A moment hierarchy for spins 1 on a polyhedron of 16 triangles and 4 quadrilaterals

All 14 sites have spin s = 1. H = Σ J Sᵢ·Sⱼ over 32 bonds:
J = 1 on the path 1–2–…–14, 1–3, 1–4, 2–4, 2–7, 2–12, 3–6, 3–11, 4–6, 4–7, 5–7, 6–10, 8–10, 8–12, 8–14, 9–14, 10–14, 11–13, 11–14, 12–14
It has 4,782,969 states and 8 site symmetries. Enclose its ground-state energy E₀.

Bounds are rounded outwards (lower ones down, upper ones up). Gaps and percentages come from the printed bounds.

Luttinger–Tisza. As a matrix, J + diag(μ) ⪰ 0 for μ = 1 on {1,5,9,13}, 3 on {2,3,6,7,8,10,11,12} and 2 on {4,14}. Then H + ½Σ μSᵢ² is a sum of squares, and E₀ ≥ −½Σ μ s(s+1) = −½(4×1×2 + 8×3×2 + 2×2×2) ≥ −32.000. With s² instead, unentangled states have ⟨H⟩ ≥ −16.000.

Or split H into solvable pieces and their symmetry images, and add up the minima. S(A) sums the spins on the sites A:
  0.5 S(1,2,3,4)² ≥ 0; likewise S(4,5,6,7)², S(8,9,10,14)² and S(11,12,13,14)²
  S(2,8)·S(7,12) ≥ −2×(2 + 1) = −6; likewise S(3,10)·S(6,11)
Subtract the squares' s(s+1) terms, 8×2 = 16. So E₀ ≥ −2×6 − 16 = −28. Luttinger–Tisza's optimum would make S(2,8)·S(7,12) ≈ −8.0, below its minimum.

From above, couple spins of sizes a and b to c (a ⊗ b → c), step by step. In a coupled state Sᵢ acts as gᵢS(A) (projection theorem), with g = 1 at first. Joining A to B adds the energy K times the product S(A)·S(B), where K = Σ J gᵢgⱼ over the bonds between them:
  Align S(1,5) to 2: g = 1/2.
  Align S(2,6,11) to 3: g = 1/3.
  Align S(7,10,12) to 3: g = 1/3.
  Align S(9,13) to 2: g = 1/2.
  S(9,13) with S₁₄, 2 ⊗ 1 → 1: product (2 − 6 − 2)/2 = −3, K = 2×1×(1/2) = 1, energy −3; g scales by (6 − 3)/2 = 3/2 and −1/2.
  S(7,10,12) with S₈, 3 ⊗ 1 → 2: product (6 − 12 − 2)/2 = −4, K = 3×1×(1/3) = 1, energy −4; g scales by (12 − 4)/6 = 4/3 and −1/3.
  S₄ with S(9,13,14), 1 ⊗ 1 → 2: product (6 − 2 − 2)/2 = 1, K = 0, energy 0; g scales by 1/2 and 1/2.
  S(1,5) with S(4,9,13,14), 2 ⊗ 2 → 0: product (0 − 6 − 6)/2 = −6, K = 2×1×(1/2)×(1/2) = 0.5, energy −3.
  S₃ with S(7,8,10,12), 1 ⊗ 2 → 3: product (12 − 2 − 6)/2 = 2, K = 0, energy 0; g scales by (2 + 2)/12 = 1/3 and 2/3.
  S(2,6,11) with S(3,7,8,10,12), 3 ⊗ 3 → 0: product (0 − 12 − 12)/2 = −12, K = 3×1×(1/3)×(1/3) + 6×1×(8/27)×(1/3) = 25/27, energy −100/9.
So E₀ ≤ −2×3 − 4 − 100/9 = −190/9, with S = 0.

Matrix-product states of spin 0 keeping 10, 30, 100 and 300 multiplets (5 s) certify E₀ ≤ −21.737, −22.084, −22.215 and −22.217. From below, minimize ⟨H⟩ over moments that obey ⟨O†O⟩ ≥ 0 for O in a growing span of operators, and two commutator conditions that any ground state meets. Quadratics are Sᵢ·Sⱼ, Sᵢ×Sⱼ and the symmetric traceless tensors SᵢᵃSⱼᵇ (also with i = j). Gaps are relative to the best trial energy, −22.217:
  the identity and the 14 spins, which is Luttinger–Tisza with the best μ (19 moments, <0.1 s): E₀ ≥ −32.000, gap 44%
  + quadratics on the 32 bonds (265 moments, 0.1 s): E₀ ≥ −23.151, gap 4.2%
  + quadratics on 70 pairs within distance 2 (585 moments, 0.6 s): E₀ ≥ −22.851, gap 2.9%
  + quadratics on all 91 pairs (623 moments, 0.9 s): E₀ ≥ −22.792, gap 2.6%
  + ⟨[H, Sᵢ·Sⱼ×Sₖ]⟩ = 0 (623 moments, 1 s): E₀ ≥ −22.774, gap 2.5%
  + ⟨[O†, [H, O]]⟩ ≥ 0 (623 moments, 5 s): E₀ ≥ −22.725, gap 2.3%
So −1.6233 ≤ E₀/14 ≤ −1.5869. Entanglement gains at least −16 + 22.217 = 6.217, and the enclosure's width, 0.508, is 8.2% of that.

The quadratics gain 9.208 in reaching −22.792. That bound falls to −23.613 (9% of the gain lost) without Sᵢ·Sⱼ, falls to −27.063 (46% of the gain lost) without Sᵢ×Sⱼ and falls to −22.803 (under 1% of the gain lost) without the tensors.

Uncertified mean ⟨Sᵢ·Sⱼ⟩ in the last relaxation (trial state in brackets), for 44 of the 91 pairs:
  distance 1: −0.406 (−0.232) on 8 pairs like 1–2, −1.305 (−1.383) on 4 pairs like 1–4, −0.894 (−1.055) on 4 pairs like 2–3, −0.041 (−0.038) on 8 pairs like 2–4, −1.287 (−1.278) on 4 pairs like 2–7, −1.301 (−1.298) on 4 pairs like 2–12
  distance 2: 0.398 (0.732) on 2 pairs like 1–5
  distance 3: −0.220 (−0.108) on 8 pairs like 1–8
  distance 4: −0.157 (−0.728) on 2 pairs like 1–9
The pieces' gap of 26% arises as the trial state's unrounded correlations give 0.5 S(1,2,3,4)² ≈ 1.0 against 0 and S(2,8)·S(7,12) ≈ −5.15 against −6.

With ⟨H⟩ at most the trial energy, quadratics and commutators certify that in any ground state ⟨Sᵢ·Sⱼ⟩, averaged over the 8 pairs like 2–4, is in [−0.308, 0.14], which leaves its sign open. Likewise S(S+1) ≤ 7.7, so the total spin is at most 2.